Barta bounds for the 7gπ level of BBe⁸⁺ at R = 8

An electron in ℝ³ has H = −½Δ − 5/r_A − 4/r_B in atomic units, with A and B fixed 8 apart. With ξ = (r_A+r_B)/8 and η = (r_B−r_A)/8, 7gπ is ρe^(iφ)f(ξ)g(η), in cylindrical ρ and φ, where f has 2 nodes and g has 3 nodes. We enclose its energy E without any integral.

Bounds are rounded outwards (lower ones down, upper ones up). Gaps come from the printed bounds.

For E = −(1/32)p², 2r_Ar_B(H−E) acts on fg as the sum of
X = −(ξ²−1)∂² − 4ξ∂ + p²(ξ²−1) − 72ξ and Y = −(1−η²)∂² + 4η∂ + p²(1−η²) − 8η.
X's third eigenvalue α and Y's fourth β grow with p and cancel at 7gπ, so α + β ≥ 0 at some p proves E ≥ −(1/32)p². Barta's inequality, applied between the nodes, keeps them within the ranges of Xf/f and Yg/g for trial functions with the right numbers of nodes. These ratios have poles unless Xf and Yg vanish at the nodes.

From below, take p = 5.12, t = (ξ−1)/(ξ+1) in [0,1), and f = (ξ+1)^(5.032) e^(−5.12ξ)h(t). Then Xf/f has the term (10.24×7.032 − 72)ξ ≥ 0.00768, and the rest is −61.5917 − 30.3530t − [t(1−t)²h″ + (2 − 12.416t − 10.064t²)h′]/h. Put h = (t−0.0897)(t−0.2568)exp(∫v dt) with v ≈ 0.5796 − 0.1375t, which makes Xf vanish at 0.0897 and 0.2568. That makes the rest
−32.6662 − 0.3372t + 1.3602t² − 1.3696t³ + 0.1971t⁴ − 0.0189t⁵,
whose turning and end values are −32.6662 at t = 0, −32.6908 at 0.16, −32.6504 at 0.58 and −32.8345 at 1. Adding the ξ term's 0.00768, α ≥ −32.827.
Put g = (η+0.695)(η−0.292)(η−0.821)exp(∫v dη) with v = ℓ + (η+0.695)(η−0.292)(η−0.821)(−0.468), where ℓ ≈ 0.8641 + 2.3714η − 0.4801η² has the least degree that makes Yg vanish at −0.695, 0.292 and 0.821. Then Yg/g = 26.2144 − 8η − 26.2144η² − (1−η²)(3.2392 + 3.5524η + 5.0197η² − 2.2270η³ − 2.3726η⁴ + 0.2662η⁵ + 0.2190η⁶) + 4η(0.7861 + 2.6212η − 0.2844η² − 0.468η³) − (−10.0548 − 8.0722η − 17.1348η² + 2.0979η³ + 2.808η⁴), the last bracket coming from differentiating the factor (η+0.695)(η−0.292)(η−0.821). That is
33.0300 − 0.3357η − 0.3751η² + 2.5437η³ + 2.7123η⁴ − 2.4932η⁵ − 2.5916η⁶ + 0.2662η⁷ + 0.2190η⁸,
whose turning and end values are 33.0135 at η = −1, 33.0221 at −0.95, 32.9629 at −0.66, 33.0668 at −0.19, 32.9695 at 0.23, 33.5316 at 0.81 and 32.9757 at 1. So β ≥ 32.962, α + β ≥ 0.135, and E ≥ −(1/32)(5.12)² ≥ −0.8192. Here and below, coefficients are shown rounded, but each step and value uses the exact ones.

From above, take p = 5.097, and f = (ξ+1)^(5.062) e^(−5.097ξ)h(t). Then Xf/f has the term (10.194×7.062 − 72)ξ ≤ −0.009972, and the rest is −61.7260 − 30.6858t − [t(1−t)²h″ + (2 − 12.264t − 10.124t²)h′]/h. Put h = (t−0.0907)(t−0.2587)exp(∫v dt) with v ≈ 0.6079 − 0.2040t, which makes Xf vanish at 0.0907 and 0.2587. That makes the rest
−33.1602 + 0.2602t + 0.3112t² − 1.9524t³ + 0.3312t⁴ − 0.0416t⁵,
whose turning and end values are −33.1602 at t = 0, −33.1038 at 0.28 and −34.2516 at 1. Adding the ξ term's −0.009972, α ≤ −33.113.
Put g = (η+0.696)(η−0.281)(η−0.819)exp(∫v dη) with v = ℓ + (η+0.696)(η−0.281)(η−0.819)(−0.437), where ℓ ≈ 0.8201 + 2.3441η − 0.4228η² has the least degree that makes Yg vanish at −0.696, 0.281 and 0.819. Then Yg/g = 25.9794 − 8η − 25.9794η² − (1−η²)(3.1407 + 3.3750η + 4.9663η² − 1.9252η³ − 2.1926η⁴ + 0.2152η⁵ + 0.1910η⁶) + 4η(0.7501 + 2.5781η − 0.2462η² − 0.437η³) − (−10.0593 − 7.6014η − 16.8131η² + 1.8305η³ + 2.622η⁴)
= 32.8980 − 0.7734η − 0.6795η² + 2.4848η³ + 2.7889η⁴ − 2.1404η⁵ − 2.3836η⁶ + 0.2152η⁷ + 0.1910η⁸,
whose turning and end values are 33.0286 at η = −1, 33.0415 at −0.94, 32.9931 at −0.64, 33.0283 at −0.32, 32.6762 at 0.37, 33.0124 at 0.82 and 32.6010 at 1. So β ≤ 33.042, α + β ≤ −0.071, and E ≤ −(1/32)(5.097)² ≤ −0.8118.

At p = 5.12, α's floor −32.827 becomes −39.92 with the node 0.0897 at 0.0797, −242.28 with the node 0.0897 at 0.0997, −179.94 with the node 0.2568 at 0.2468 and −36.80 with the node 0.2568 at 0.2668. At p = 5.12, β's floor 32.962 becomes 31.47 with the node −0.695 at −0.745, 27.93 with the node −0.695 at −0.645, 30.69 with the node 0.292 at 0.242, 30.78 with the node 0.292 at 0.342, 17.94 with the node 0.821 at 0.771, 23.25 with the node 0.821 at 0.871 and 31.87 without the coefficient −0.468. Without (ξ+1)^(5.032), Xf/f would fall like −51.52ξ and give no bound.

Tuning p, the nodes and the polynomials in the two exponents, of the listed degrees in t and η, gives these bounds on E. It starts from a fit to the finite-difference results below. The slack is how far the floors lie under α and β at the true p.
degrees | lower | upper | gap/(−E) | slack under α, β | time
2, 3 | −0.823 | −0.807 | 2.0% | 0.02, 0.7 | 0.2 s
2, 4 | −0.8159 | −0.8132 | 0.33% | 0.02, 0.1 | 0.1 s
3, 5 | −0.8149 | −0.8136 | 0.16% | 0.0002, 0.06 | 0.2 s
3, 6 | −0.81433 | −0.81400 | 0.041% | 0.0002, 0.02 | 0.2 s
4, 7 | −0.814171 | −0.814078 | 0.011% | 4×10⁻⁵, 0.003 | 0.2 s
5, 9 | −0.8141408 | −0.8141338 | 0.00086% | <10⁻⁶, 0.0004 | 0.3 s
6, 11 | −0.81413697 | −0.81413642 | 6.8×10⁻⁵% | <10⁻⁶, 2×10⁻⁵ | 0.3 s

Finite differences, uncertified, give E ≈ −0.814137 and α = −β ≈ −33.00, with f vanishing at t ≈ 0.090 and 0.258 and g vanishing at η ≈ −0.695, 0.285 and 0.820.